Inner projections for two electrons on a 3-sphere, with screened Coulomb repulsion

Two electrons on the surface of a 3-sphere in ℝ⁴ have H = −½(∇₁² + ∇₂²) + V, with V = 8/(r + r³) along the chord r, for unit radius. E is the second level of symmetry ³D°, whose states are functions of r times (x₁y₂ − x₂y₁)(z₁ + z₂) + (x₁z₂ − x₂z₁)(y₁ + y₂).

Bounds are rounded outwards (lower ones down, upper ones up). Gaps come from the printed numbers.

Write the state as f(r) times the free state with orbital momenta 1 and 2. On f, H = 11/2 + K + V, and means ⟨…⟩ have the weight r⁴(4 − r²)^(5/2) on [0, 2]. Here Krᵏ = ¼k(k + 10) rᵏ − k(k + 3) rᵏ⁻², so Kr = −4/r + (11/4)r and Kr² = −10 + 6r². Its levels are 0, 6, 14, 24, … ⟨Krᵏ⟩ = 0 and ⟨r⟩ = μ = (8192/2079)/π ≈ 1.254254 give ⟨r⁻¹⟩ = (11/16)μ, ⟨r²⟩ = 5/3, ⟨r³⟩ = (24/13)μ, ⟨r⁴⟩ = 10/3, ⟨r⁵⟩ = (256/65)μ, ⟨r⁶⟩ = 15/2 and ⟨r⁷⟩ = (2048/221)μ.

Schwarz's inequality gives V ≥ |g⟩⟨g|/⟨g²/V⟩ for any g. Choosing g = (K − ε)f makes this weaker repulsion solvable: it lifts as many of K's levels above ε as the quadratic form G = ⟨fg⟩ + ⟨g²/V⟩ has negative directions. Try f = 1 − (3/5)r², with Kf = 6 − (18/5)r² and 1/V = (r + r³)/8:
⟨f²⟩ = ⟨1 − (6/5)r² + (9/25)r⁴⟩ = 1 − 2 + 6/5 = 1/5
⟨(r + r³)f²⟩ = ⟨r − (1/5)r³ − (21/25)r⁵ + (9/25)r⁷⟩ = μ − (24/65)μ − (5376/1625)μ + (18432/5525)μ = (18193/27625)μ.
So G ≈ 0.10325(ε − 6)² − 0.20000(ε − 6), negative from 6.000 to 7.937. Hence E − 11/2 ≥ 7.937.

At ε = 9.29, one of two levels must be lifted:
f = 1 − 12.5r + 8.48r²
g = 50/r − 94.09 + 81.75r − 27.8992r²
⟨fg⟩ ≈ ⟨50/r − 719.09 + 1681.875r − 1847.6574r² + 1041.98r³ − 236.58522r⁴⟩ ≈ −21.770
⟨g²/V⟩ ≈ ⟨312.5/r − 1176.125 + 2440.991r − 3447.8294r² + 3620.1328r³ − 2841.8943r⁴ + 1588.9374r⁵ − 570.1899r⁶ + 97.29567r⁷⟩ ≈ 21.729.
G ≈ −0.041 < 0, so E − 11/2 ≥ 9.29. Bazley's projection on 2, 3, 4, 8 and 16 of K's eigenfunctions gives 8.691, 9.397, 9.490, 9.5172 and 9.51866.

Building f from the first n of 1, r, r², …, with Rayleigh–Ritz in the same, encloses E − 11/2. Gaps are relative to V's shift of this level, about 3.52.
n | lower | upper | gap | time
3 | 9.29 | 9.60 | 8.8% | 10 ms
4 | 9.51839 | 9.51883 | 0.013% | 20 ms
6 | 9.518767 | 9.518779 | 0.00034% | 30 ms
8 | 9.518777642 | 9.518777673 | 8.8×10⁻⁷% | 40 ms
So 15.018777642 ≤ E ≤ 15.018777673.